Ising model on the two-sublattice honeycomb lattice, with J₁, J₂, J₃, J₄ and h

The infinite two-sublattice honeycomb lattice consists of the integer points (x, y) with x − y ≡ 1 (type A) or 2 (type B) mod 3, with metric R² = x² + xy + y². Each site has a spin σ = ±1, and H = Σ J σᵢσⱼ − Σ h σᵢ, counting each pair once, with couplings labelled by symmetry class.

class | R² | example | pairs per site
1 | 1 | (1,0) to (0,1), A–B | 3/2
2 | 3 | (1,0) to (0,2), A–A | 3/2
3 | 4 | (1,0) to (−1,0), A–B | 3/2
4 | 7 | (−2,0) to (0,1), A–B | 3

Bound the ground-state energy per site, E₀, for (J₁, J₂, J₃, J₄, h) = (4, 1, 1, 1, 18), (−4, 1, 2, −1, 1), (−5, 3, 5, 4, 34), (−4, 4, 3, 2, 2), (3, 1, 2, −1, 14) and (−3, −1, 1, 1, 2).

With spatial averages M = ⟨σ⟩ and C = ⟨σᵢσⱼ⟩, the energy per site is E = (3/2)J₁C₁ + (3/2)J₂C₂ + (3/2)J₃C₃ + 3J₄C₄ − (1/2)hM_A − (1/2)hM_B. An inequality that holds in every state of a small cluster can be averaged over all the cluster's symmetry images. That makes it a linear constraint on these moments in any configuration, periodic or not. Below, a, b, c, … are the values on a cluster's sites, in order, and brackets give the classes of their pairs. Each step adds a constraint that the last optimum violates, and minimizes E again. The steps were picked from a wider search, with the final certificate known.

For (4, 1, 1, 1, 18), E = −9M_A − 9M_B + 6C₁ + (3/2)C₂ + (3/2)C₃ + 3C₄. Term by term, E ≥ −30 at the moments (M_A, M_B, C₁, C₂, C₃, C₄) = (1, 1, −1, −1, −1, −1).
On the pair a (1,0), b (0,1) [types AB; in class 1], L₁ = ⟨(1−a)(1−b)⟩ = 1 − M_A − M_B + C₁ ≥ 0. It was −2 at the last optimum; now linear programming gives E ≥ −18 at (1, 1, 1, −1, −1, −1).
On (−2,0), (0,1) [types AB; in class 4], L₂ = ⟨(1−a)(1−b)⟩ = 1 − M_A − M_B + C₄ ≥ 0. It was −2; now E ≥ −12 at (1, 1, 1, −1, −1, 1).
On (−1,0), (1,0) [types BA; in class 3], L₃ = ⟨(1−a)(1−b)⟩ = 1 − M_A − M_B + C₃ ≥ 0. It was −2, but (1, −1, −1, −1, −1, −1) still reaches −12.
On the right triangle a (−1,0), b (1,0), c (0,2) [types BAA; bc in class 2; ab in 3; ac in 4], ⟨(a+b+c)²⟩ = 3 + 2C₂ + 2C₃ + 2C₄ ≥ 1, as the sum is odd, so L₄ = 1 + C₂ + C₃ + C₄ ≥ 0. It was −2; now E ≥ −21/2 at (1, 0, 0, −1, 0, 0).
On (1,0), (−1,1), (0,2) [types AAA; all pairs in class 2], (a+b+c)² ≥ 1 gives L₅ = 1 + 3C₂ ≥ 0. It was −2; now E ≥ −10 at (1, −1/3, −1/3, −1/3, −1/3, −1/3).
The certificate is E + 10 = 6L₁ + (9/4)L₂ + (3/4)L₃ + (3/4)L₄ + (1/4)L₅, in which no term is negative. From above, a search of periodic cells suggests σ = −1 only at (1,0), (0,2), with periods (3,0), (0,3) (6-site √3×√3 cell). Per cell 6 of 9, 6 of 9, 6 of 9 and 12 of 18 pairs are antiparallel, and the moments are (−1/3, 1, −1/3, −1/3, −1/3, −1/3), so E₀ = −10.
Relative to the ordering energy (a uniformly random configuration’s energy minus this one’s), 10, the gap went 200%, 80%, 20%, 20%, 5.0%, 0, and dropping one constraint reopens it to 100% (L₁), 40% (L₂), 10% (L₃), 10% (L₄) or 5.0% (L₅). The simpler choice of σ = −1 on type A and σ = +1 on type B has moments (−1, 1, −1, 1, −1, −1), so the certificate's nonzero term is L₅ = 4, and it lies (1/4)·4 = 1 above the lower bound.

For (−4, 1, 2, −1, 1), E = −(1/2)M_A − (1/2)M_B − 6C₁ + (3/2)C₂ + 3C₃ − 3C₄. With L₁ to L₅, E ≥ −25/2 at (1, −1, 1, −1/3, −1, 1).
On (1,0), (0,1), (0,2) [types ABA; ab, bc in 1; ac in 2], (a−b+c)² ≥ 1 gives L₆ = 1 − 2C₁ + C₂ ≥ 0. It was −4/3; now E ≥ −21/2 at (1, −1, 1, 1, −1, 1).
On (0,−1), (1,0), (0,1) [types AAB; bc in 1; ab in 2; ac in 3], (a−b+c)² ≥ 1 gives L₇ = 1 − C₁ − C₂ + C₃ ≥ 0. It was −2; now E ≥ −17/2 at (1, −1, 1/3, −1/3, −1, 1).
On (1,0), (3,1), (0,2) [types ABA; ac in 2; ab, bc in 4], (a−b+c)² ≥ 1 gives L₈ = 1 + C₂ − 2C₄ ≥ 0. It was −4/3; now E ≥ −13/2 at (1, −1, 1/3, −1/3, −1, 1/3).
The certificate is E + 13/2 = (1/2)L₃ + 2L₆ + 2L₇ + (3/2)L₈ + (1/2)(1 + C₃). Take σ = −1 only where x − y ≡ 1, 2 mod 6 (4-site cell). Per cell 2 of 6, 4 of 6, 6 of 6 and 4 of 12 pairs are antiparallel, and the moments are (0, 0, 1/3, −1/3, −1, 1/3), so E₀ = −13/2.
Relative to the ordering energy, 13/2, the gap went 92%, 62%, 31%, 0, and dropping one constraint reopens it to 10% (L₃), 36% (L₆), 62% (L₇) or 31% (L₈). The simpler choice of σ = +1 everywhere has moments (1, 1, 1, 1, 1, 1), so the certificate's nonzero term is 1 + C₃ = 2, and it lies (1/2)·2 = 1 above the lower bound.

For (−5, 3, 5, 4, 34), E = −17M_A − 17M_B − (15/2)C₁ + (9/2)C₂ + (15/2)C₃ + 12C₄. With L₁ to L₈, E ≥ −22 at (1, −1/2, 1/2, 0, −1/2, −1/2).
On a (2,−2), b (0,−1), c (2,0), d (−1,1), e (2,1), f (0,2) [types AABAAA; ce in 1; ab, bd, df, ef in 2; ac, cf in 3; bc, cd in 4; ad, ae, bf, de in a further class 5, with R² = 9; af, be in a further class 6, with R² = 12], ⟨(a+b+2c+d−e+f−2)²⟩ = 13 − 12M_A − 8M_B − 4C₁ + 4C₂ + 8C₃ + 8C₄ ≥ 1, so L₉ = 3 − 3M_A − 2M_B − C₁ + C₂ + 2C₃ + 2C₄ ≥ 0. It was −3/2, but (−1/2, 1, 1/2, 0, −1/2, −1/2) still reaches −22.
On the sites of L₁, L₁₀ = ⟨(1+a)(1−b)⟩ = 1 + M_A − M_B − C₁ ≥ 0. It was −1; now E ≥ −383/18 at (1/9, 7/9, 1/3, −1/3, −1/9, −1/9).
On the centred triangle a (1,0), b (−1,1), c (0,1), d (0,2) [types AABA; ac, bc, cd in 1; ab, ad, bd in 2], ⟨(a+b−c+d+1)²⟩ = 5 + 6M_A − 2M_B − 6C₁ + 6C₂ ≥ 1, so L₁₁ = 2 + 3M_A − M_B − 3C₁ + 3C₂ ≥ 0. It was −4/9; now E ≥ −297/14 at (1/7, 5/7, 3/7, −1/7, −1/7, −1/7).
The certificate is E + 297/14 = (62/7)L₂ + (61/14)L₃ + (5/2)L₆ + (11/7)L₉ + (1/2)L₁₀ + (1/7)L₁₁. Take σ = −1 only where 4x − y ≡ 1, 2, 7, 19 mod 21 (14-site √7×√7 cell). Per cell 6 of 21, 12 of 21, 12 of 21 and 24 of 42 pairs are antiparallel, which matches the optimum, so E₀ = −297/14.
Relative to the ordering energy, 297/14, the gap went 3.7%, 3.7%, 0.30%, 0, and dropping one constraint reopens it to 39% (L₂), 12% (L₃), 13% (L₆), 3.7% (L₉), 0.67% (L₁₀) or 0.30% (L₁₁). As C₄ = −1/7 − (3/7)L₂ − (10/7)L₃ − (1/2)L₆ + (5/7)L₉ + (1/2)L₁₀ − (1/14)L₁₁, any configuration within ε of E₀ has −1/7 − (1/2)ε ≤ C₄ ≤ −1/7 + ε.

For (−4, 4, 3, 2, 2), E = −M_A − M_B − 6C₁ + 6C₂ + (9/2)C₃ + 6C₄. With L₁ to L₁₁, E ≥ −93/10 at (1/5, −1/5, 3/5, 1/5, −1/5, −1).
On (0,−1), (1,0), (2,0) [types AAB; bc in 1; ab in 2; ac in 4], (a−b+c)² ≥ 1 gives L₁₂ = 1 − C₁ − C₂ + C₄ ≥ 0. It was −4/5; now E ≥ −26/3 at (0, 1/3, 4/9, −1/9, −2/9, −2/3).
On a (−1,0), b (1,0), c (0,1), d (−2,2), e (0,2) [types BABBA; bc, ce in 1; be in 2; ac, ad, cd in a further class 2′, with R² = 3; ab, de in 3; ae, bd in 4], ⟨(2a+2b−c+2d+2e)²⟩ = 17 − 8C₁ + 8C₂ + 16C₃ + 16C₄ ≥ 1, so L₁₃ = 2 − C₁ + C₂ + 2C₃ + 2C₄ ≥ 0. It was −1/3; now E ≥ −17/2 at (1, −1, 1/3, −1/3, 1/3, −1).
On the sites of L₈, (a+b+c)² ≥ 1 gives L₁₄ = 1 + C₂ + 2C₄ ≥ 0. It was −4/3; now E ≥ −143/18 at (1/9, 1/3, 1/3, −1/3, −1/3, −1/3).
On a (−1,0), b (1,0), c (0,1), d (−2,2), e (0,2) [types BABBA], add these lines, whose means follow the arrows:
  −(b + e) → −2M_A
  −(a + d) → −2M_B
  −(bc + ce) → −2C₁
  2be → 2C₂
  2(ab + de) → 4C₃
  2(ae + bd) → 4C₄
  2ad − (ac + cd) → 0, in class 2′
Over 2⁵ states the least sum is −4, so L₁₅ = 2 − M_A − M_B − C₁ + C₂ + 2C₃ + 2C₄ ≥ 0. It was −4/9; now E ≥ −15/2 at (1, −1, 1/3, −1/3, −1/3, −1/3).
The certificate is E + 15/2 = (3/2)L₄ + (9/4)L₆ + (1/2)L₁₃ + (3/4)L₁₄ + L₁₅. Take σ = −1 only where y ≡ 0, 1 mod 4 (8-site cell). Per cell 4 of 12, 8 of 12, 8 of 12 and 16 of 24 pairs are antiparallel, and the moments are (0, 0, 1/3, −1/3, −1/3, −1/3), so E₀ = −15/2.
Relative to the ordering energy, 15/2, the gap went 24%, 16%, 13%, 5.9%, 0, and dropping one constraint reopens it to 33% (L₆), 3.3% (L₁₃), 13% (L₁₄) or 5.9% (L₁₅). Dropping just L₄ costs nothing. The simpler choice of σ = −1 only where x − y ≡ 1, 2 mod 6 (4-site cell) has moments (0, 0, 1/3, −1/3, −1, 1/3), so the certificate's nonzero term is L₁₄ = 4/3, and it lies (3/4)·(4/3) = 1 above the lower bound.

For (3, 1, 2, −1, 14), E = −7M_A − 7M_B + (9/2)C₁ + (3/2)C₂ + 3C₃ − 3C₄. With L₁ to L₁₅, E ≥ −9 at (1, −1, −1, −1/3, −1, 1/3).
On the sites of L₇, (a+b+c)² ≥ 1 gives L₁₆ = 1 + C₁ + C₂ + C₃ ≥ 0. It was −4/3, but (1, −1, −1, 1, −1, 1) still reaches −9.
On the sites of L₄, (a+b−c)² ≥ 1 gives L₁₇ = 1 − C₂ + C₃ − C₄ ≥ 0. It was −2; now E ≥ −35/4 at (1, −1/2, −1/2, 0, −1/2, 1/2).
On a (1,−1), b (1,0), c (2,0), d (0,1), e (2,1), f (0,2), g (1,2) [types BABBAAB], add:
  −3b − 6(e + f) → −15M_A
  3a − 3(d + g) − 6c → −9M_B
  4ce + bc + bd + df + eg + fg → 9C₁
  4ef + be + bf → 6C₂
  4cf + bg + de → 6C₃
  −3(ae + af) → −6C₄
  cd + cg + dg − 3ac → 0, in class 2′
Over 2⁷ states the least sum is −13, so L₁₈ = 13 − 15M_A − 9M_B + 9C₁ + 6C₂ + 6C₃ − 6C₄ ≥ 0. It was −8, but (−1/3, 5/6, −1/2, 0, −1/2, 1/2) still reaches −35/4.
On the sites of L₂, L₁₉ = ⟨(1+a)(1−b)⟩ = 1 + M_A − M_B − C₄ ≥ 0. It was −2/3; now E ≥ −17/2 at (1/3, 2/3, 0, 1/3, 0, 2/3).
On a (2,0), b (0,1), c (3,1), d (0,2), e (1,3) [types BBBAA], add:
  −(b + c) → −2M_B
  bd → C₁
  −de → −C₂
  ad + ce → 2C₃
  −(ae + be + cd) → −3C₄
  ab − ac → 0, in class 2′
Over 2⁵ states the least sum is −3, so L₂₀ = 3 − 2M_B + C₁ − C₂ + 2C₃ − 3C₄ ≥ 0. It was −2/3; now E ≥ −76/9 at (1/3, 7/9, 1/9, 1/9, 1/9, 5/9).
The certificate is E + 76/9 = (41/12)L₁ + (13/6)L₃ + (11/12)L₈ + (1/9)L₁₈ + (1/4)L₁₉ + (1/12)L₂₀. Take σ = −1 only at (0,−1), (1,0), (5,1), (1,5), with periods (3,3), (−3,6) (18-site 3×3 cell). Per cell 12 of 27, 12 of 27, 12 of 27 and 12 of 54 pairs are antiparallel, which matches the optimum, so E₀ = −76/9.
Relative to the ordering energy, 76/9, the gap went 6.6%, 6.6%, 3.6%, 3.6%, 0.66%, 0, and dropping one constraint reopens it to 22% (L₁), 8.6% (L₃), 5.8% (L₈), 3.6% (L₁₈), 1.3% (L₁₉) or 0.66% (L₂₀). For general couplings the multipliers are (13h − 21J₁ − 30J₂ − 39J₃ − 30J₄)/12 on L₁, (5h − 15J₁ − 6J₂ − 6J₃ − 6J₄)/6 on L₃, (7h − 21J₁ − 12J₂ − 21J₃ − 30J₄)/12 on L₈, (3J₁ + 3J₂ + 3J₃ + 3J₄ − h)/9 on L₁₈, (3J₁ + 6J₂ + 3J₃ + 6J₄ − h)/4 on L₁₉ and (3J₁ − 6J₂ + 3J₃ − 6J₄ − h)/12 on L₂₀. Varying h alone, the proof holds for 87/7 ≤ h ≤ 15. Above 15 the structure is beaten by σ = +1 everywhere, with moments (1, 1, 1, 1, 1, 1).

For (−3, −1, 1, 1, 2), E = −M_A − M_B − (9/2)C₁ − (3/2)C₂ + (3/2)C₃ + 3C₄. With L₁ to L₂₀, E ≥ −47/10 at (1/5, 3/5, 3/5, 1/5, −1/5, −1/5).
On a (1,−1), b (1,0), c (2,0), d (−1,1), e (0,1), f (0,2) [types BABABA], add:
  2b − 2(d + f) → −2M_A
  2e − 2(a + c) → −2M_B
  −2(de + ef) − 3(ab + bc) → −10C₁
  2df − 2(bd + bf) → −2C₂
  2(ad + cf) → 4C₃
  2(af + cd) → 4C₄
  2ac − (ae + ce) → 0, in class 2′
Over 2⁶ states the least sum is −8, so L₂₁ = 4 − M_A − M_B − 5C₁ − C₂ + 2C₃ + 2C₄ ≥ 0. It was −4/5; now E ≥ −17/4 at (1/2, 0, 1/2, 0, 0, −1/2).
On a (1,0), b (2,0), c (0,1), d (2,1), e (3,1), f (0,2), g (1,3) [types ABBABAA], add:
  −(ac + bd + cf + de) − 2ab → −6C₁
  af − (df + dg) → −C₂
  eg → C₃
  2ae + bg + cg + ef → 5C₄
  bc − be → 0, in class 2′
Over 2⁷ states the least sum is −5, so L₂₂ = 5 − 6C₁ − C₂ + C₃ + 5C₄ ≥ 0. It was −1/2; now E ≥ −59/14 at (3/7, 1/7, 3/7, 1/7, −1/7, −3/7).
On a (3,−1), b (1,0), c (2,0), d (0,1), e (3,1), f (0,2), g (1,3) [types AABBBAA], add:
  −(a + b + f + g) → −4M_A
  −2e → −2M_B
  −(ac + bd + df) → −3C₁
  bf → C₂
  ae + eg → 2C₃
  ad + be + cg + dg + ef → 5C₄
Over 2⁷ states the least sum is −5, so L₂₃ = 5 − 4M_A − 2M_B − 3C₁ + C₂ + 2C₃ + 5C₄ ≥ 0. It was −4/7, but (1/7, 3/7, 3/7, 1/7, −1/7, −3/7) still reaches −59/14.
On the sites of L₂₁, add:
  4b − 3(d + f) → −2M_A
  2e − 4(a + c) → −6M_B
  2be − 2(de + ef) − 4(ab + bc) → −10C₁
  2df − 3(bd + bf) → −4C₂
  3(ad + cf) → 6C₃
  3(af + cd) → 6C₄
  4ac − 2(ae + ce) → 0, in class 2′
Over 2⁶ states the least sum is −10, so L₂₄ = 5 − M_A − 3M_B − 5C₁ − 2C₂ + 3C₃ + 3C₄ ≥ 0. It was −4/7; now E ≥ −25/6 at (1/3, 1/3, 5/9, 1/9, 1/9, −1/3).
The certificate is E + 25/6 = (1/18)L₆ + (17/18)L₁₂ + (4/9)L₂₁ + (1/18)L₂₂ + (1/9)L₂₃ + (1/9)L₂₄. Take σ = −1 only at (0,−1), (1,−1), (−1,0), (1,0), (−1,1), (0,1), with periods (3,3), (−3,6) (18-site 3×3 cell). Per cell 6 of 27, 12 of 27, 12 of 27 and 36 of 54 pairs are antiparallel, which matches the optimum, so E₀ = −25/6.
Relative to the ordering energy, 25/6, the gap went 13%, 2.0%, 1.1%, 1.1%, 0, and dropping one constraint reopens it to 13% (L₁₂), 5.1% (L₂₁), 0.80% (L₂₂), 1.1% (L₂₃) or 1.1% (L₂₄). Dropping just L₆ costs nothing. As C₄ = −1/3 − (2/9)L₆ − (5/18)L₁₂ − (5/18)L₂₁ + (5/18)L₂₂ + (1/18)L₂₃ + (1/18)L₂₄, any configuration within ε of E₀ has −1/3 − 4ε ≤ C₄ ≤ −1/3 + 5ε.

The searches whose results were kept took 1 s.